Raising a lower bound one operator at a time: 10 electrons in 8 orbitals of fulminic acid with its C–N bond stretched to 1.85 Å

Fulminic acid (CHNO, SMILES C#[N+][O-]), with its C–N bond stretched from 1.15 to 1.85 Å. It lies along z. Bond lengths in Å: N–O 1.18. We keep 10 electrons in 8 localized RHF/cc-pVDZ orbitals, and freeze the other 12. Filled in the mean field: 1 = sp(O), 2 = σ(C–N), 3 = πx(N–O), 4 = πx(C–N), 5 = πy(C–N). Empty: 6 = πx*(C–N–O), 7 = πy*(C–N–O), 8 = σ*(C–N).

Let a_p and b_p remove an up and a down electron from orbital p, and E_pq = a_p†a_q + b_p†b_q. Then H = Σ h_pq E_pq + ½ Σ (pq|rs) (E_pq E_rs − δ_qr E_ps) is defined by these rounded integrals, with h_pq = h_qp and (pq|rs) = (qp|rs) = (rs|pq). Any others are set to zero. That can drop small repulsion integrals. With that and the rounding, this H is only a model of the active space. Energies are in millihartree.
h11 = −4557, h22 = −4569, h33 = −4275, h44 = −3373, h55 = −3385, h66 = −3762, h77 = −3822, h88 = −3510, h12 = 34, h18 = 25, h28 = 317, h34 = −311, h36 = −114, h46 = 552, h57 = 554
(11|11) = 885, (11|22) = 273, (11|33) = 650, (11|44) = 222, (11|55) = 222, (11|66) = 385, (11|77) = 385, (11|88) = 210, (22|22) = 708, (22|33) = 355, (22|44) = 443, (22|55) = 443, (22|66) = 485, (22|77) = 485, (22|88) = 528, (33|33) = 645, (33|44) = 282, (33|55) = 274, (33|66) = 432, (33|77) = 408, (33|88) = 268, (44|44) = 422, (44|55) = 391, (44|66) = 404, (44|77) = 378, (44|88) = 471, (55|55) = 422, (55|66) = 378, (55|77) = 404, (55|88) = 471, (66|66) = 469, (66|77) = 436, (66|88) = 428, (77|77) = 469, (77|88) = 428, (88|88) = 679
(13|13) = 92, (16|16) = 35, (17|17) = 35, (18|18) = 5, (23|23) = 11, (24|24) = 51, (25|25) = 51, (26|26) = 48, (27|27) = 48, (28|28) = 113, (34|34) = 31, (35|35) = 3, (36|36) = 118, (37|37) = 10, (38|38) = 4, (45|45) = 16, (46|46) = 146, (47|47) = 12, (48|48) = 30, (56|56) = 12, (57|57) = 146, (58|58) = 30, (67|67) = 17, (68|68) = 26, (78|78) = 26
(11|12) = −6, (11|18) = −47, (11|28) = −41, (11|36) = 199, (11|46) = −94, (11|57) = −94, (22|18) = 11, (22|28) = −120, (22|34) = 64, (22|36) = −91, (22|46) = −119, (22|57) = −119, (33|12) = −12, (33|18) = −22, (33|28) = −58, (33|34) = 28, (33|36) = 136, (33|46) = −113, (33|57) = −105, (44|18) = 14, (44|34) = 8, (44|36) = −73, (44|46) = 14, (44|57) = 10, (55|18) = 14, (55|34) = 8, (55|36) = −62, (55|46) = 10, (55|57) = 14, (66|12) = −7, (66|28) = −55, (66|34) = 36, (66|36) = −23, (66|46) = −71, (66|57) = −63, (77|12) = −7, (77|28) = −55, (77|34) = 32, (77|36) = −18, (77|46) = −63, (77|57) = −71, (88|12) = 8, (88|18) = 25, (88|28) = 57, (88|34) = −8, (88|36) = −85, (88|46) = 56, (88|57) = 56
(12|28) = 7, (12|34) = −4, (12|46) = 9, (12|57) = 9, (13|14) = −12, (13|16) = 56, (13|24) = 4, (13|26) = −5, (14|16) = −8, (14|26) = 4, (15|17) = −8, (15|27) = 4, (16|23) = 3, (16|24) = 8, (16|26) = −9, (16|68) = 3, (17|25) = 8, (17|27) = −9, (17|78) = 3, (18|28) = 8, (18|36) = −16, (18|46) = 10, (18|57) = 10, (23|24) = 18, (23|26) = −22, (23|38) = −4, (23|48) = −8, (23|68) = 9, (24|26) = −41, (24|38) = −12, (24|68) = 31, (25|27) = −41, (25|78) = 31, (26|38) = 8, (26|48) = 19, (26|68) = −20, (27|58) = 19, (27|78) = −20, (28|34) = −42, (28|36) = 11, (28|46) = 99, (28|57) = 99, (34|36) = −21, (34|46) = −61, (34|57) = −51, (35|37) = −3, (35|47) = −5, (35|56) = −5, (36|46) = −4, (36|57) = −7, (37|45) = −5, (38|48) = −3, (38|68) = −10, (45|67) = 13, (46|57) = 122, (47|56) = 12, (47|67) = −4, (48|68) = 11, (56|67) = −4, (58|78) = 11

E₀ is the lowest energy of this finite-basis H for 10 electrons with total spin 0. ⟨H⟩ is linear in the moments γ_pq = ⟨E_pq⟩ and Γ(pq|rs) = ⟨E_pq E_rs⟩ − δ_qr γ_ps, the spin-free one- and two-electron reduced density matrices (RDMs). As H is real, we can take the state to be real, with γ_pq = γ_qp and Γ(pq|rs) = Γ(rs|pq) = Γ(qp|sr). Minimizing ⟨H⟩ over all values of the moments that meet a chosen set of necessary conditions is a semidefinite program, and gives a lower bound (the variational 2-RDM method, or bootstrap).

Our operators are the excitations E_pq, the triplet excitations M_pq = √6 b_p†a_q, the singlet pairs S_pq = b_q a_p + b_p a_q, the triplet pairs T_pq = √6 a_q a_p, the hole pairs S† and T†, and c_p = √2 a_p and c†. The square roots only clear fractions. Averaging a state over all directions of its spin leaves γ and Γ unchanged, so we always do so, for trial states too. Then γ and Γ determine the averages of our operators' products. Normal ordering gives
⟨E_pq†E_rs⟩ = δ_pr γ_qs + Γ(qp|rs)
⟨M_pq†M_rs⟩ = 3δ_pr γ_qs − Γ(qp|rs) − 2Γ(qs|rp)
⟨S_pq†S_rs⟩ = Γ(pr|qs) + Γ(ps|qr)
⟨T_pq†T_rs⟩ = Γ(pr|qs) − Γ(ps|qr)
For holes, add 2δ_pq w_rs + 2δ_rs w_pq − δ_ps w_rq − δ_rq w_ps to each Γ(pq|rs), where w = δ − γ.

The N-representability conditions that we impose are:
- Sum rules, two for the number of electrons and one for the total spin: Σ γ_pp = 10, Σ_r Γ(pq|rr) = 9γ_pq and Σ_r Γ(pr|rq) = −3γ_pq.
- Box bounds: 0 ≤ γ_pp ≤ 2, 0 ≤ Γ(pp|qq) ≤ 4, and any other γ is within ±1 and Γ within ±2.
- ⟨A†A⟩ ≥ 0 for each single operator A above.
- The square O†O has ⟨O†O⟩ ≥ 0 for every real combination O of the operators in a chosen basis, so that their moment matrix ⟨A†B⟩ is positive semidefinite. It has a block for each type of operator, and the constant 1 counts as type E. Complete blocks give the P (S, T), Q (S†, T†) and G (E, M) conditions.

This H is small enough to diagonalize, so we do that first. To make a trial state, we take the main kets of the exact lowest state, and optimize and round their amplitudes. This trial state, which we don't normalize, gives an upper bound. In its kets, pq creates the singlet pair a_p†b_q† + a_q†b_p†, and pp creates a_p†b_p†.
ψ = 100|11 22 33 44 55⟩ − 25|11 22 33 55 66⟩ − 24|11 22 33 44 77⟩ − 11|11 22 44 55 66⟩ + 8|11 22 33 45 67⟩ − 8|11 22 33 46 55⟩ + 8|11 22 33 66 77⟩ − 7|11 22 33 44 57⟩ + 7|11 28 33 44 55⟩ − 6|11 22 34 55 66⟩ − 6|11 33 44 55 88⟩ + 5|11 24 33 55 68⟩ + 5|11 25 33 44 78⟩ − 4|11 22 33 44 88⟩ − 4|11 22 33 46 57⟩ − 4|11 22 33 55 88⟩ + 4|11 28 33 46 77⟩ + 3|11 22 44 66 77⟩ − 3|11 28 33 44 57⟩ − 3|11 28 33 46 55⟩ + 3|11 28 33 57 66⟩ + 3|11 33 44 77 88⟩ + 3|11 33 55 66 88⟩ − 2|11 22 34 57 66⟩ − 2|11 22 35 44 67⟩ + 2|11 22 36 44 77⟩ + 2|11 26 33 48 77⟩ + 2|11 27 33 58 66⟩ − 2|11 28 33 44 77⟩ − 2|11 28 33 55 66⟩ + 2|11 28 33 66 77⟩ − 2|11 33 44 55 66⟩ − 2|11 33 44 55 77⟩ − 2|11 33 66 77 88⟩ + |11 22 44 57 66⟩ − |11 28 33 47 56⟩ − |11 28 34 55 66⟩ + |11 28 34 66 77⟩ − |11 33 45 67 88⟩
Its energy is U ≈ −23709.413, and its correlation energy, counted from its first ket, is 183. The orbitals hold 2.00, 1.94, 1.97, 1.81, 1.82, 0.22, 0.18 and 0.06 electrons. By the gap we mean U minus the lower bound, and by a gain or loss a rise or fall of the lower bound. We also solve with complete blocks beforehand, and use that bound and E₀ to judge our progress and decide when to stop.

We start from 177 operators, and add 6 by a quick search that, after each solve, takes the candidate with the highest estimated gain per operator. That gives this basis:
Complete blocks: c, c†
Block E: all but E14, E15, E17, E21, E23, E32, E34, E35, E36, E37, E38, E41, E51, E53, E61, E71, E73, E81 and E83
Block M: all but M12, M14, M15, M16, M17, M18, M21, M23, M34, M35, M36, M37, M38, M41, M43, M51, M53, M61, M63, M71, M73, M81 and M83
Block S: all but S12, S14, S15, S16, S17, S18, S23, S34, S35, S36, S37 and S38
Block S†: all but S12†, S14†, S15†, S16†, S17†, S18†, S23†, S34†, S35†, S36†, S37† and S38†
Block T: all but T12, T14, T15, T16, T17, T18, T23, T34, T35, T36, T37 and T38
Block T†: all but T12†, T14†, T15†, T16†, T17†, T18†, T23†, T34†, T35†, T36†, T37† and T38†
The bound is then −25027.

At each step we look for single operators or small groups that would rule out the current minimizer, and shortlist them, mainly by cheap estimates that use ψ. We try each candidate by solving again, and keep the one that raises the bound most per operator. Those that we show or work through are picked afterwards: the winner, and a sample that favours large gains and violations. Choices are made before rounding, and ties or very near ties are broken arbitrarily. Gains, losses and computed bounds follow from the rounded gaps, so a very small gain or loss shows as zero. Moments, matrix entries, weights and other diagnostics are each rounded from unrounded values, so they can disagree in the last digits, or show as zero when small. Numbers are computed in floating point unless they are called proved. Proved bounds are rounded outwards, and the windows between them come from the printed numbers, as do percentages. By the minimizer we mean the optimal moments, taken near their analytic centre if they aren't unique.

In tables, O combines the new operators, and perhaps some already in the basis, so that its square has a negative average at the minimizer.

Steps 1 to 5, showing only what we keep:
step | gap | add | O | ⟨O†O⟩ | in ψ | gain
1 | 1318 | E36 | E36 + 0.6 E33 + 0.5 E63 | −1.9 | 1.6 | 387
2 | 931 | M43 | M11 + 0.9 M43 | −7.6 | 0.44 | 239
3 | 692 | E17 | E17 − E27 | −4.0 | 0.01 | 158
4 | 534 | M38 | M38 + 0.9 M86 | −10 | 0.5 | 130
5 | 404 | S34† | S11† − S34† | −7.8 | 0.01 | 99

The dual solution is a certificate: it writes ⟨H⟩ as the bound plus nonnegative terms, such as weighted squares. A term's slack is its value in ψ, so the slacks add up to the gap and show where the bound, or ψ, falls short. In a tight certificate, an operator's square can therefore have a large weight only if the operator nearly annihilates ψ. A certificate's split into squares isn't unique, so squares that we quote in different places can come from different splits.

Step 6. The gap is 305. We try 24 candidates, and show 7.
Slack in each block or other part of the certificate, leaving out any that rounds to zero: box bounds 134, E 101, M 43, S 2, S† 22, T† 3.
(a) The minimizer has Γ(37|76) = −2 (0.01 in ψ; coefficient 0 in ⟨H⟩) and Γ(23|62) = 2 (0.02 in ψ; coefficient −44 in ⟨H⟩, counting every term with this moment). For A = M22, B = M63 and C = M77,
⟨A†A⟩ = 3γ22 − 3Γ(22|22) = 0.15
⟨A†B⟩ = −Γ(22|36) − 2Γ(23|62) = −3.63, ⟨B†B⟩ = 3γ33 − 2Γ(33|66) − Γ(36|63) = 4.24
⟨A†C⟩ = −Γ(22|77) − 2Γ(27|72) = 0.04, ⟨B†C⟩ = −Γ(36|77) − 2Γ(37|76) = 3.98, ⟨C†C⟩ = 3γ77 − 3Γ(77|77) = 0.49
So O = A + B − C has ⟨O†O⟩ = −10, against 5.6 in ψ.
Adding M63 would constrain Γ(23|62) and Γ(37|76), whose box-bound terms have slack 30 + 20 = 50. It gains 68.
(b) The minimizer has Γ(37|76) = −2 (0.01 in ψ; coefficient 0 in ⟨H⟩), γ66 = 0.46, γ77 = 0.31, Γ(33|66) = 0.71, Γ(36|63) = −0.17, Γ(36|77) = 0.02 and Γ(77|77) = 0.15. For O = M36 − M77,
⟨O†O⟩ = [3γ66 − 2Γ(33|66) − Γ(36|63)] + [3γ77 − 3Γ(77|77)] + 2[Γ(36|77) + 2Γ(37|76)] = 0.13 + 0.48 − 7.96 = −7.35, against 0.28 in ψ.
Adding M36 would constrain Γ(23|62) and Γ(37|76), whose box-bound terms have slack 30 + 20 = 50. It gains 80.
Gains from other candidates: E14 → 31; E37 → 21; M12 → 33; M35 → 34; T12† → 33.
We keep M36, which moves an electron from πx*(C–N–O) to πx(N–O) and flips its spin. Since M36 puts an electron into the nearly full πx(N–O), it nearly annihilates ψ, and its square averages to only 0.086 there. The new certificate has M36 in the square of M33 − 0.96 M36 − 0.85 M22 − 0.47 M88 + …, with weight 18, and its cross terms with M36 supply 102 of the coefficient 272 of Γ(33|36) in ⟨H⟩.

Step 7. The gap is 224.6. We try 24 candidates, and show 8.
Slack by part: box bounds 84, E 82, M 32, S 2, S† 22, T† 3.
Terms with most slack, taking at most one from each block: the square of E46 − 0.96 E43 + 0.79 E57 + 0.77 E64 + … with weight 70 has 52; 10(2 − Γ(35|65)) has 20; the square of M22 − 0.9 M43 − 0.85 M33 + 0.46 M88 + … with weight 15 has 18.
(a) The minimizer has Γ(34|75) = 0.77 (0.00 in ψ; coefficient −102 in ⟨H⟩), γ44 = 1.44, γ77 = 0.29, Γ(34|43) = −1.18 and Γ(57|75) = −0.09. For O = E34 − E57,
⟨O†O⟩ = [γ44 + Γ(34|43)] + [γ77 + Γ(57|75)] − 2Γ(34|75) = 0.26 + 0.20 − 1.54 = −1.08, against 0.23 in ψ.
Adding E34 gains 59.1.
(b) The minimizer has Γ(14|62) = −2 (0.00 in ψ; coefficient 8 in ⟨H⟩), γ66 = 0.50, Γ(14|41) = −1.43 and Γ(26|62) = −0.44. For O = E14 + E26,
⟨O†O⟩ = [γ44 + Γ(14|41)] + [γ66 + Γ(26|62)] + 2Γ(14|62) = 0.01 + 0.06 − 4.00 = −3.93, against 0.01 in ψ.
Adding E14 gains 30.8.
(c) The minimizer has Γ(14|26) = −2 (0.00 in ψ; coefficient 8 in ⟨H⟩) and γ11 = 1.98. For O = E26 + 0.9 E41,
⟨O†O⟩ = [γ66 + Γ(26|62)] + 0.81[γ11 + Γ(14|41)] + 1.8Γ(14|26) = 0.06 + 0.45 − 3.60 = −3.09, against 0.16 in ψ.
Adding E41 gains 25.7.
Gains from other candidates: E35 → 22.9; M12 → 33.2; M16 → 19.0; M35 → 36.6; T12† → 32.8.
We keep E34, which moves an electron from πx(C–N) to πx(N–O). Since E34 puts an electron into the nearly full πx(N–O), it nearly annihilates ψ, and its square averages to only 0.037 there.

Step 8. The gap is 165.5. We try 24 candidates, and show 8.
Slack by part: box bounds 84, E 42, M 21, S 2, S† 14, T† 3.
(a) The minimizer has Γ(15|27) = −2 (0.00 in ψ; coefficient 8 in ⟨H⟩). For A = S12† and B = S57†,
⟨A†A⟩ = 2 − γ11 − γ22 + Γ(11|22) + Γ(12|21) = 0.01
⟨A†B⟩ = Γ(15|27) + Γ(17|25) = −2.02, ⟨B†B⟩ = 2 − γ55 − γ77 + Γ(55|77) + Γ(57|75) = 0.10
So O = A + B has ⟨O†O⟩ = −3.9, against 0.08 in ψ.
Adding S12† would constrain Γ(14|26) and Γ(15|27), whose box-bound terms have slack 16 + 16 = 32. It gains 34.9.
(b) The minimizer has Γ(35|74) = 0.70 (0.00 in ψ; coefficient −10 in ⟨H⟩), γ44 = 1.64, γ77 = 0.33, Γ(33|44) = 3.12, Γ(34|43) = −1.46, Γ(34|75) = 0.02, Γ(55|77) = 0.22 and Γ(57|75) = −0.04. For O = M34 + 0.9 M57,
⟨O†O⟩ = [3γ44 − 2Γ(33|44) − Γ(34|43)] + 0.81[3γ77 − 2Γ(55|77) − Γ(57|75)] − 1.8[Γ(34|75) + 2Γ(35|74)] = 0.14 + 0.48 − 2.56 = −1.94, against 0.38 in ψ.
Adding M34 gains 11.7.
(c) The minimizer has Γ(15|27) = −2 (0.00 in ψ; coefficient 8 in ⟨H⟩). For A = T12† and B = T57†,
⟨A†A⟩ = 6 − 3γ11 − 3γ22 + Γ(11|22) − Γ(12|21) = 0
⟨A†B⟩ = Γ(15|27) − Γ(17|25) = −1.98, ⟨B†B⟩ = 6 − 3γ55 − 3γ77 + Γ(55|77) − Γ(57|75) = 0.01
So O = A + B has ⟨O†O⟩ = −4.0, against 0.05 in ψ.
Adding T12† would constrain Γ(14|26) and Γ(15|27), whose box-bound terms have slack 16 + 16 = 32. It gains 33.4.
Gains from other candidates: E14 → 31.6; M12 → 33.2; M14 → 26.5; M35 → 23.7; S36† → 29.0.
We keep S12†, which puts a singlet pair into sp(O) and σ(C–N). The new certificate has S12† in the square of S12† + 0.16 S28† + 0.11 S46† + 0.11 S57† + …, with weight 38, and its cross terms with S12† supply all of the coefficient 8 of Γ(15|27) in ⟨H⟩.

Step 9. The gap is 130.6. We try 24 candidates, and show 8.
(a) The minimizer has Γ(35|74) = 0.69 (0.00 in ψ; coefficient −10 in ⟨H⟩). For A = S37† and B = S45†,
⟨A†A⟩ = 2 − γ33 − γ77 + Γ(33|77) + Γ(37|73) = 0.06
⟨A†B⟩ = Γ(34|75) + Γ(35|74) = 0.72, ⟨B†B⟩ = 2 − γ44 − γ55 + Γ(44|55) + Γ(45|54) = 0.15
So O = A − 0.9B has ⟨O†O⟩ = −1.1, against 0.09 in ψ.
Adding S37† gains 6.3.
(b) The minimizer has Γ(15|72) = −2 (0.00 in ψ; coefficient 8 in ⟨H⟩), γ22 = 1.90, γ77 = 0.32, Γ(11|22) = 3.78, Γ(12|21) = −1.87, Γ(12|75) = 0.06, Γ(55|77) = 0.21 and Γ(57|75) = −0.04. For O = M12 − 0.9 M57,
⟨O†O⟩ = [3γ22 − 2Γ(11|22) − Γ(12|21)] + 0.81[3γ77 − 2Γ(55|77) − Γ(57|75)] + 1.8[Γ(12|75) + 2Γ(15|72)] = 0.01 + 0.47 − 7.09 = −6.61, against 0.32 in ψ.
Adding M12 gains 32.7.
(c) The minimizer has Γ(35|65) = 2 (0.00 in ψ; coefficient −10 in ⟨H⟩), γ55 = 1.76, γ66 = 0.38, Γ(35|53) = −1.74 and Γ(56|65) = −0.33. For O = E35 − E56,
⟨O†O⟩ = [γ55 + Γ(35|53)] + [γ66 + Γ(56|65)] − 2Γ(35|65) = 0.02 + 0.05 − 4.00 = −3.93, against 0.05 in ψ.
Adding E35 gains 25.5.
Gains from other candidates: M21 → 29.0; M35 → 23.8; S36 → 17.4; S16† → 17.1; T17† → 16.3.
We keep M12, which moves an electron from σ(C–N) to sp(O) and flips its spin.

If a square averages to −v at the minimizer, forcing it up to zero should raise the bound by about kv²/2, where k is its stiffness. A new operator often gains more than that, since it allows other squares too. One extra solve gives the stiffness of every square: 1/k = gᵀ(∇²Φ)⁻¹g, where g is the gradient of that average with respect to the independent moments, and Φ = −μ Σ log det is the interior-point solver's barrier, summed over the blocks and scalar inequalities, at the central path's point with μ = gap/200. These estimates can be a poor guide, so we leave them out at steps where box bounds account for much of the gap.

Step 10. The gap is 97.9. We try 24 candidates, and show 11.
(a) The minimizer has Γ(35|65) = 2 (0.00 in ψ; coefficient −10 in ⟨H⟩), γ33 = 1.86, γ55 = 1.76, γ66 = 0.38, Γ(33|66) = 0.49, Γ(36|63) = −0.24 and Γ(55|55) = 1.67. For O = S36† − S55†,
⟨O†O⟩ = [2 − γ33 − γ66 + Γ(33|66) + Γ(36|63)] + [4 − 4γ55 + 2Γ(55|55)] − 4Γ(35|65) = 0.01 + 0.30 − 8.00 = −7.69, against 0.24 in ψ.
Adding S36† would give the enlarged matrix the lowest eigenvalue −3.9, whose eigenvector's square has stiffness 3.3, which suggests a gain of 25. It gains 29.9.
(b) The minimizer has Γ(33|55) = 3.39, Γ(35|53) = −1.74, Γ(55|66) = 0.58 and Γ(56|65) = −0.34. For O = M53 + 0.7 M65,
⟨O†O⟩ = [3γ33 − 2Γ(33|55) − Γ(35|53)] + 0.49[3γ55 − 2Γ(55|66) − Γ(56|65)] − 4.2Γ(35|65) = 0.54 + 2.19 − 8.40 = −5.67, against 2.9 in ψ.
Adding M53 would give eigenvalue −4.0 and stiffness 5.2, so we expect 42. It gains 15.4.
Gains from other candidates: E35 → 25.3; E53 → 19.6; M35 → 23.7; M63 → 2.4; S37 → 0.9; S23† → 8.6; S37† → 6.2; T34† → 0.8; T37† → 4.2.
We keep S36†, which puts a singlet pair into πx(N–O) and πx*(C–N–O). The new certificate has S36† in the square of S36† + 0.56 S11† + 0.52 S33† − 0.05 S55† + …, with weight 49, and its cross terms with S36† supply all of the coefficient −10 of Γ(35|65) in ⟨H⟩.

Step 11. The gap is 68.0. We try 24 candidates, and show 9.
Slack by part: E 31, M 18, S 2, S† 14, T† 3.
Terms with most slack: the square of E88 + 0.81 E55 + 0.79 E44 − 4.51 + … with weight 246 has 16; the square of M33 + 0.81 M43 − 0.71 M22 − 0.41 M88 + … with weight 19 has 10.
The off-diagonal moments that lower the minimizer's energy most, relative to ψ, are γ34 = 0.09 (0.04 in ψ; coefficient −622 in ⟨H⟩), Γ(11|36) = −0.13 (−0.05 in ψ; coefficient 398 in ⟨H⟩) and Γ(46|57) = −0.39 (−0.28 in ψ; coefficient 244 in ⟨H⟩).
add | lowest eigenvector of the enlarged matrix | eigenvalue −v | eigenvector's square in ψ | k | kv²/2 | gain
E35 | 0.7 E35 − 0.7 E47 + 0.04 E54 − 0.04 E65 + … | −0.70 | 0.023 | 28 | 6.9 | 6.1
E37 | 0.7 E37 + 0.5 E47 − 0.4 E45 − 0.3 E67 + … | −0.18 | 0.040 | 16 | 0.3 | 1.9
M18 | 0.7 M18 + 0.3 M55 − 0.3 M88 + 0.2 M44 + … | −0.19 | 0.056 | 0.36 | <0.1 | 0.7
M34 | 0.7 M34 + 0.6 M57 + 0.2 M43 + 0.2 M28 + … | −1.4 | 0.13 | 10 | 10 | 10.8
M35 | 0.7 M35 + 0.7 M47 + 0.2 M45 − 0.1 M65 + … | −0.79 | 0.048 | 19 | 5.9 | 7.3
S37 | 0.8 S37 − 0.4 S45 − 0.4 S67 − 0.1 S56 + … | −0.20 | 0.33 | 54 | 1.1 | 1.4
S37† | 0.7 S37† − 0.7 S45† − 0.1 S67† + 0.1 S47† + … | −0.75 | 0.011 | 36 | 10 | 7.9
T34† | 0.8 T28† + 0.6 T34† + 0.1 T46† + … | −0.10 | 0.016 | 36 | 0.2 | 0.3
T37† | 0.7 T37† + 0.7 T45† − 0.06 T56† + 0.03 T47† + … | −0.69 | 0.061 | 19 | 4.5 | 5.2
We keep M34, which moves an electron from πx(C–N) to πx(N–O) and flips its spin.

Step 12. The gap is 57.2. We try 24 candidates, and show 10.
add | eigenvector | −v | in ψ | k | kv²/2 | gain
E32 | 0.6 E32 + 0.5 E68 + 0.4 E42 + 0.2 E16 + … | −0.085 | 0.011 | 450 | 1.6 | 4.0
E38 | 0.8 E38 − 0.3 E24 − 0.3 E26 − 0.2 E68 + … | −0.12 | 0.038 | 150 | 1.1 | 2.0
E83 | 0.8 E26 + 0.4 E16 + 0.2 E83 − 0.2 E68 + … | −0.065 | 0.075 | 400 | 0.8 | 1.9
M63 | 0.7 M28 + 0.6 M36 − 0.2 M63 + 0.2 M43 + … | −0.13 | 0.14 | 120 | 1.0 | 1.9
M83 | 0.7 M26 + 0.4 M68 − 0.4 M48 − 0.07 M83 + … | −0.020 | 0.054 | 130 | <0.1 | 0.1
S23 | 0.9 S68 + 0.2 S48 + 0.2 S23 − 0.2 S26 + … | −0.042 | 0.072 | 240 | 0.2 | 0.4
S23† | 0.8 S23† + 0.5 S24† − 0.3 S26† + 0.2 S68† + … | −0.14 | 0.059 | 400 | 3.9 | 6.1
T36† | 0.7 T36† + 0.6 T28† + 0.3 T46† + … | −0.16 | 0.008 | 33 | 0.4 | 2.3
T37† | 0.8 T37† + 0.5 T47† − 0.3 T45† + 0.3 T56† + … | −0.063 | 0.044 | 42 | 0.1 | 0.2
T38† | 0.7 T26† + 0.6 T38† + 0.4 T48† − 0.1 T24† + … | −0.10 | 0.026 | 160 | 0.8 | 2.0
We keep S23†, which puts a singlet pair into σ(C–N) and πx(N–O).

Step 13. The gap is 51.1. We try 25 candidates, and show 8.
add | eigenvector | −v | in ψ | k | kv²/2 | gain
E21 | 0.7 E46 + 0.5 E21 + 0.3 E36 + 0.2 E34 + … | −0.052 | 0.036 | 79 | 0.1 | 0.7
E32 | 0.6 E32 + 0.4 E16 + 0.4 E68 + 0.3 E42 + … | −0.057 | 0.011 | 350 | 0.6 | 1.7
M16 | 0.7 M16 − 0.6 M24 − 0.3 M13 − 0.1 M31 + … | −0.16 | 0.027 | 3.7 | <0.1 | 1.7
M18 | 0.8 M18 + 0.4 M55 − 0.2 M66 − 0.2 M88 + … | −0.16 | 0.034 | 0.28 | <0.1 | 0.5
S34 | 0.6 S66 + 0.5 S88 + 0.4 S77 − 0.2 S34 + … | −0.045 | 0.060 | 180 | 0.2 | 0.4
T12† | 0.8 T12† + 0.6 T28† − 0.3 T57† − 0.04 T46† | −0.025 | 0.018 | 120 | <0.1 | 0.1
T16† | 0.8 T16† − 0.4 T24† + 0.4 T13† − 0.2 T26† + … | −0.058 | 0.015 | 24 | <0.1 | 1.9
T36† | 0.7 T36† + 0.6 T28† + 0.3 T46† + … | −0.14 | 0.008 | 30 | 0.3 | 1.7
We keep T16†, which puts a triplet pair into sp(O) and πx*(C–N–O).

Step 14. The gap is 49.2. We try 24 candidates, and show 9.
Terms with most slack: the square of E88 + 0.8 E55 + 0.78 E44 − 4.47 + … with weight 249 has 14; the square of S11† + 0.73 S22† + 0.54 S33† − 0.32 S12† + … with weight 64 has 5.
Off the diagonal, the energy is lowered most by γ34 = 0.10 (0.04 in ψ; coefficient −622 in ⟨H⟩), Γ(46|57) = −0.41 (−0.28 in ψ; coefficient 244 in ⟨H⟩), Γ(11|36) = −0.12 (−0.05 in ψ; coefficient 398 in ⟨H⟩) and Γ(22|46) = −0.05 (−0.16 in ψ; coefficient −238 in ⟨H⟩).
add | eigenvector | −v | in ψ | k | kv²/2 | gain
E23 | 0.6 E48 + 0.5 E23 + 0.4 E68 − 0.2 E13 + … | −0.026 | 0.020 | 320 | 0.1 | 0.6
E32 | 0.6 E32 + 0.5 E68 + 0.4 E42 + 0.3 E24 + … | −0.044 | 0.0091 | 410 | 0.4 | 1.3
E71 | 0.8 E17 − 0.5 E27 − 0.4 E58 + 0.06 E71 + … | −0.0067 | 0.016 | 2900 | 0.1 | 0.3
M18 | 0.8 M18 + 0.3 M55 + 0.2 M57 + 0.2 M46 + … | −0.12 | 0.031 | 0.18 | <0.1 | 0.5
S34 | 0.6 S66 + 0.5 S88 + 0.4 S77 − 0.2 S34 + … | −0.054 | 0.062 | 150 | 0.2 | 0.5
S16† | 0.8 S16† + 0.5 S13† + 0.2 S24† − 0.2 S26† + … | −0.031 | 0.0051 | 330 | 0.2 | 2.4
S37† | 0.9 S37† + 0.3 S47† − 0.2 S45† − 0.2 S56† + … | −0.051 | 0.016 | 370 | 0.5 | 1.0
T36† | 0.8 T36† + 0.6 T28† + 0.3 T46† + … | −0.11 | 0.008 | 38 | 0.2 | 1.1
T38† | 0.7 T26† + 0.5 T38† + 0.4 T48† + 0.3 T13† + … | −0.085 | 0.022 | 130 | 0.5 | 1.7
We keep S16†, which puts a singlet pair into sp(O) and πx*(C–N–O).

Step 15. The gap is 46.8. We try 24 candidates, and show 10.
(a) The minimizer has γ66 = 0.27 (0.22 in ψ) and γ34 = 0.10 (0.04 in ψ; coefficient −622 in ⟨H⟩). For A = T26†, B = T38†, C = T48† and D = T68†,
⟨A†A⟩ = 6 − 3γ22 − 3γ66 + Γ(22|66) − Γ(26|62) = 0.128
⟨A†B⟩ = Γ(23|68) − Γ(28|63) = −0.006, ⟨B†B⟩ = 6 − 3γ33 − 3γ88 + Γ(33|88) − Γ(38|83) = 0.22
⟨A†C⟩ = Γ(24|68) − Γ(28|64) = −0.235, ⟨B†C⟩ = −3γ34 + Γ(34|88) − Γ(38|84) = −0.29, ⟨C†C⟩ = 6 − 3γ44 − 3γ88 + Γ(44|88) − Γ(48|84) = 0.68
⟨A†D⟩ = 3γ28 + Γ(26|68) − Γ(28|66) = 0.43, ⟨B†D⟩ = −3γ36 + Γ(36|88) − Γ(38|86) = 0.14, ⟨C†D⟩ = −3γ46 + Γ(46|88) − Γ(48|86) = 0.11, ⟨D†D⟩ = 6 − 3γ66 − 3γ88 + Γ(66|88) − Γ(68|86) = 4.98
So O = A + 0.7B + 0.6C − 0.1D has ⟨O†O⟩ = −0.12, against 0.047 in ψ.
Adding T38† would give eigenvalue −0.079 and stiffness 160, so we expect 0.5. It gains 1.7.
(b) The minimizer has Γ(16|61) = −0.263 (−0.22 in ψ; coefficient 35 in ⟨H⟩), Γ(16|23) = −0.026 (0.000 in ψ; coefficient 6 in ⟨H⟩), Γ(23|42) = −0.089 (−0.04 in ψ; coefficient 36 in ⟨H⟩), γ22 = 1.922, γ66 = 0.267, Γ(16|24) = −0.020, Γ(23|32) = −1.866 and Γ(24|42) = −1.64. For O = E16 + 0.7 E32 + 0.3 E42,
⟨O†O⟩ = [γ66 + Γ(16|61)] + 0.49[γ22 + Γ(23|32)] + 0.09[γ22 + Γ(24|42)] + 1.4Γ(16|23) + 0.6Γ(16|24) + 0.42Γ(23|42) = 0.004 + 0.027 + 0.025 − 0.036 − 0.012 − 0.037 = −0.029, against 0.015 in ψ.
Adding E32 would give eigenvalue −0.047 and stiffness 470, so we expect 0.5. It gains 1.4.
Gains from other candidates: E23 → 0.4; M18 → 0.2; M21 → 0.2; S34 → 0.6; S36 → 0.2; S37† → 0.7; S38† → 0.3; T14† → 0.7.
We keep T38†, which puts a triplet pair into πx(N–O) and σ*(C–N).

Step 16. The gap is 45.1. We try 24 candidates, and show 10.
(a) The minimizer has Γ(33|44) = 3.32 (3.57 in ψ) and γ88 = 0.11 (0.06 in ψ). For A = T28† and B = T34†,
⟨A†A⟩ = 6 − 3γ22 − 3γ88 + Γ(22|88) − Γ(28|82) = 0.01
⟨A†B⟩ = Γ(23|84) − Γ(24|83) = −0.074, ⟨B†B⟩ = 6 − 3γ33 − 3γ44 + Γ(33|44) − Γ(34|43) = 0.02
So O = A + 0.9B has ⟨O†O⟩ = −0.11, against 0.031 in ψ.
Adding T34† would give eigenvalue −0.070 and stiffness 28, so we expect 0.1. It gains 0.1.
(b) The minimizer has γ77 = 0.31 (0.18 in ψ) and Γ(37|73) = −0.26 (−0.17 in ψ; coefficient 10 in ⟨H⟩). For A = S37† and B = S47†,
⟨A†A⟩ = 2 − γ33 − γ77 + Γ(33|77) + Γ(37|73) = 0
⟨A†B⟩ = −γ34 + Γ(34|77) + Γ(37|74) = −0.081, ⟨B†B⟩ = 2 − γ44 − γ77 + Γ(44|77) + Γ(47|74) = 0.22
So O = A + 0.3B has ⟨O†O⟩ = −0.029, against 0.018 in ψ.
Adding S37† would give eigenvalue −0.038 and stiffness 290, so we expect 0.2. It gains 0.5.
(c) The minimizer has γ34 = 0.09 (0.04 in ψ; coefficient −622 in ⟨H⟩) and Γ(23|84) = −0.04 (0.00 in ψ; coefficient −16 in ⟨H⟩). For A = E48, B = E23, C = E24 and D = E86,
⟨A†A⟩ = γ88 + Γ(48|84) = 0.024
⟨A†B⟩ = Γ(23|84) = −0.040, ⟨B†B⟩ = γ33 + Γ(23|32) = 0.052
⟨A†C⟩ = Γ(24|84) = 0.021, ⟨B†C⟩ = γ34 + Γ(23|42) = 0.021, ⟨C†C⟩ = γ44 + Γ(24|42) = 0.094
⟨A†D⟩ = Γ(48|68) = −0.004, ⟨B†D⟩ = Γ(23|68) = 0.031, ⟨C†D⟩ = Γ(24|68) = −0.133, ⟨D†D⟩ = γ66 + Γ(68|86) = 0.26
So O = A + 0.9B − 0.9C − 0.5D has ⟨O†O⟩ = −0.080, against 0.055 in ψ.
Adding E23 would give eigenvalue −0.034 and stiffness 330, so we expect 0.2. It gains 0.8.
Gains from other candidates: E38 → 0.4; E81 → 0.5; M21 → 0.1; M63 → 0.4; S34 → 0.5; T36† → 0.3; T37† → 0.1.
We keep E23, which moves an electron from πx(N–O) to σ(C–N).

Step 17. The gap is 44.3. We try 25 candidates, and show 6.
Gains from some candidates: E38 → 0.2; E83 → 0.2; M35 → 0.1; M63 → 0.3; S34 → 0.5; S37† → 0.6.
A larger group can help where its members can't. So when progress is slow, we may also add many of a block's operators at once, and repeatedly drop those that the certificate needs least. Of the groups along the way that are small enough for one step (never over 14) and keep over 15% of the gain that the pruning starts with, we take the one that gains most per operator. Blocks that are hardly violated or lack fewer than four operators are left out. A dash means that the operators added gain too little to be worth pruning, or that pruning left no such group.
block | lowest eigenvalue if complete | missing operators | gain from all | group left by pruning | its gain | per operator
E | −0.038 | 15 | 3.3 | E32, E38 | 1.0 | 0.50
M | −0.069 | 18 | 1.8 | M14, M15, M16, M17, M18, M35, M63 | 1.3 | 0.19
S | −0.065 | 12 | 0.8 | – | – | –
S† | −0.046 | 7 | 2.0 | S35†, S37† | 0.8 | 0.40
T† | −0.074 | 10 | 2.0 | T12†, T34†, T36†, T37† | 1.3 | 0.33
We keep S37†, which puts a singlet pair into πx(N–O) and πy*(C–N–O).

Step 18. The gap is 43.7. We try 25 candidates, and show 7.
(a) The minimizer has Γ(16|61) = −0.26 (−0.22 in ψ; coefficient 35 in ⟨H⟩). For A = E16, B = E32, C = E42 and D = E62,
⟨A†A⟩ = γ66 + Γ(16|61) = 0.0030
⟨A†B⟩ = Γ(16|23) = −0.0106, ⟨B†B⟩ = γ22 + Γ(23|32) = 0.060
⟨A†C⟩ = Γ(16|24) = −0.018, ⟨B†C⟩ = Γ(23|42) = −0.073, ⟨C†C⟩ = γ22 + Γ(24|42) = 0.28
⟨A†D⟩ = Γ(16|26) = 0.036, ⟨B†D⟩ = Γ(23|62) = 0.05, ⟨C†D⟩ = Γ(24|62) = 0.04, ⟨D†D⟩ = γ22 + Γ(26|62) = 1.67
So O = A + 0.4B + 0.2C − 0.04D has ⟨O†O⟩ = −0.0060, against 0.0068 in ψ.
Adding E32 would give eigenvalue −0.017 and stiffness 1000, so we expect 0.1. It gains 0.6.
(b) The minimizer has Γ(44|55) = 3.06 (3.33 in ψ). For A = S45†, B = S35† and C = S67†,
⟨A†A⟩ = 2 − γ44 − γ55 + Γ(44|55) + Γ(45|54) = 0.145
⟨A†B⟩ = −γ34 + Γ(34|55) + Γ(35|54) = −0.058, ⟨B†B⟩ = 2 − γ33 − γ55 + Γ(33|55) + Γ(35|53) = 0.05
⟨A†C⟩ = Γ(46|57) + Γ(47|56) = −0.479, ⟨B†C⟩ = Γ(36|57) + Γ(37|56) = 0.06, ⟨C†C⟩ = 2 − γ66 − γ77 + Γ(66|77) + Γ(67|76) = 1.59
So O = A + 0.6B + 0.3C has ⟨O†O⟩ = −0.029, against 0.030 in ψ.
Adding S35† would give eigenvalue −0.049 and stiffness 120, so we expect 0.1. It gains 0.2.
Gains from other candidates: M23 → 0.1; M63 → 0.2; S34 → 0.5; T12†, T34† and T36† → 0.9; T37† → 0.1.
We keep E32, which moves an electron from σ(C–N) to πx(N–O). The new certificate has E32 in the square of E24 + 0.9 E13 + 0.85 E32 + 0.5 E42 + …, with weight 17, and its cross terms with E32 supply 15 of the coefficient 36 of Γ(23|42) in ⟨H⟩.

With 18 operators added, the bound is −23752.5 and the gap is 43.1. We stop here to keep the program small.

To judge what completing one block would gain, we can add up kv²/2 over the negative eigenvectors that it would have at the last minimizer:
block | lowest eigenvalue | Σ kv²/2 | gain
E | −0.037 | <0.1 | 2.8
M | −0.078 | <0.1 | 1.7
S | −0.054 | 0.1 | 0.7
S† | −0.045 | 0.1 | 1.4
T | 0.052 | 0 | 0.0
T† | −0.048 | <0.1 | 1.8
Completing every block, which gives all of P, Q and G, would leave a gap of 36.7. Adding the T1 and T2 conditions as well, ⟨O†O + OO†⟩ ≥ 0 for every cubic O, would leave 13.00.

To see which of the first 17 choices still matter, we take each out of the final basis in turn:
operators | gain when added | loss if removed now
E36 | 387 | 65.1
M43 | 239 | 4.9
E17 | 158 | 41.0
M38 | 130 | 1.8
S34† | 99 | 90.7
M36 | 80 | 2.7
E34 | 59.1 | 14.1
S12† | 34.9 | 34.3
M12 | 32.7 | 16.8
S36† | 29.9 | 27.8
M34 | 10.8 | 0.7
S23† | 6.1 | 3.8
T16† | 1.9 | 0.7
S16† | 2.4 | 2.3
T38† | 1.7 | 0.6
E23 | 0.8 | 1.1
S37† | 0.6 | 0.7

A cheaper search takes the candidate with the highest score per operator at each step, without trying the others. Let −v be the lowest eigenvalue that the candidate's block would have at the minimizer, and s the average in ψ of that eigenvector's square. To offset the factors √6, we divide the violations in blocks M, T and T† by 3 before comparing them. From the same start, each score picks up to 13 operators, and stops sooner if it finds no candidate that fits. These are its picks, and the gap after each:
By the violation v: S34† → 1184; S36† → 896; S12† → 807; E17 → 699; E38 → 585; S37† → 538; E14 → 466; E23 → 360; S35† → 331; E15 → 314; E36 → 94.3; E35 → 79.0; E34 → 62.1.
By the relative violation v/(v + s): S14† → 1262; T36† → 1242; T34† → 1227; S16† → 1186; T15† → 1125; M18 → 1112; S17† → 1089; T12† → 1074; M14 → 1026; S38 → 991; S35† → 960; S18 → 949; M37 → 890.
By their product v²/(v + s): S34† → 1184; S36† → 896; S12† → 807; E17 → 699; E38 → 585; E14 → 512; S37† → 466; E23 → 360; E15 → 344; S35† → 314; E36 → 94.3; E35 → 79.0; E34 → 62.1.
The search above left 49.2 after 13 operators.

The sum-of-squares certificate for the conditions that we chose, rounded to rational numbers and verified in exact arithmetic, proves E₀ ≥ −23752.5. These are some of its main squares:
weight | operator | slack
257 | E88 + 0.83 E44 + 0.8 E55 − 5.08 + … | 9.7
165 | E28 − 0.47 E22 + 0.45 E46 + 2.22 + … | 4.6
90 | M33 + 0.65 M44 + 0.58 M22 + 0.58 M66 + … | 0.7
47 | E33 + 0.68 E66 + 0.5 E44 − 3.64 + … | 1.6
41 | E57 + 0.51 E46 + 0.44 E36 + 0.64 + … | 2.2
26 | M22 + 0.96 M55 + 0.89 M44 + 0.48 M88 + … | 1.2
The sum E33 + E44 + E66 counts the electrons in πx(N–O), πx(C–N) and πx*(C–N–O) together, and that number fluctuates much less than its parts: its variance is 0.0062 in ψ, against 0.049 for E33 alone.

With the trial state, we have proved −23752.5 ≤ E₀ ≤ −23709.4, a window of 43.1, or 24% of ψ's correlation energy. Our earlier diagonalization gave E₀ ≈ −23717.5, so the lower bound is off by 35.0 and the upper by 8.1.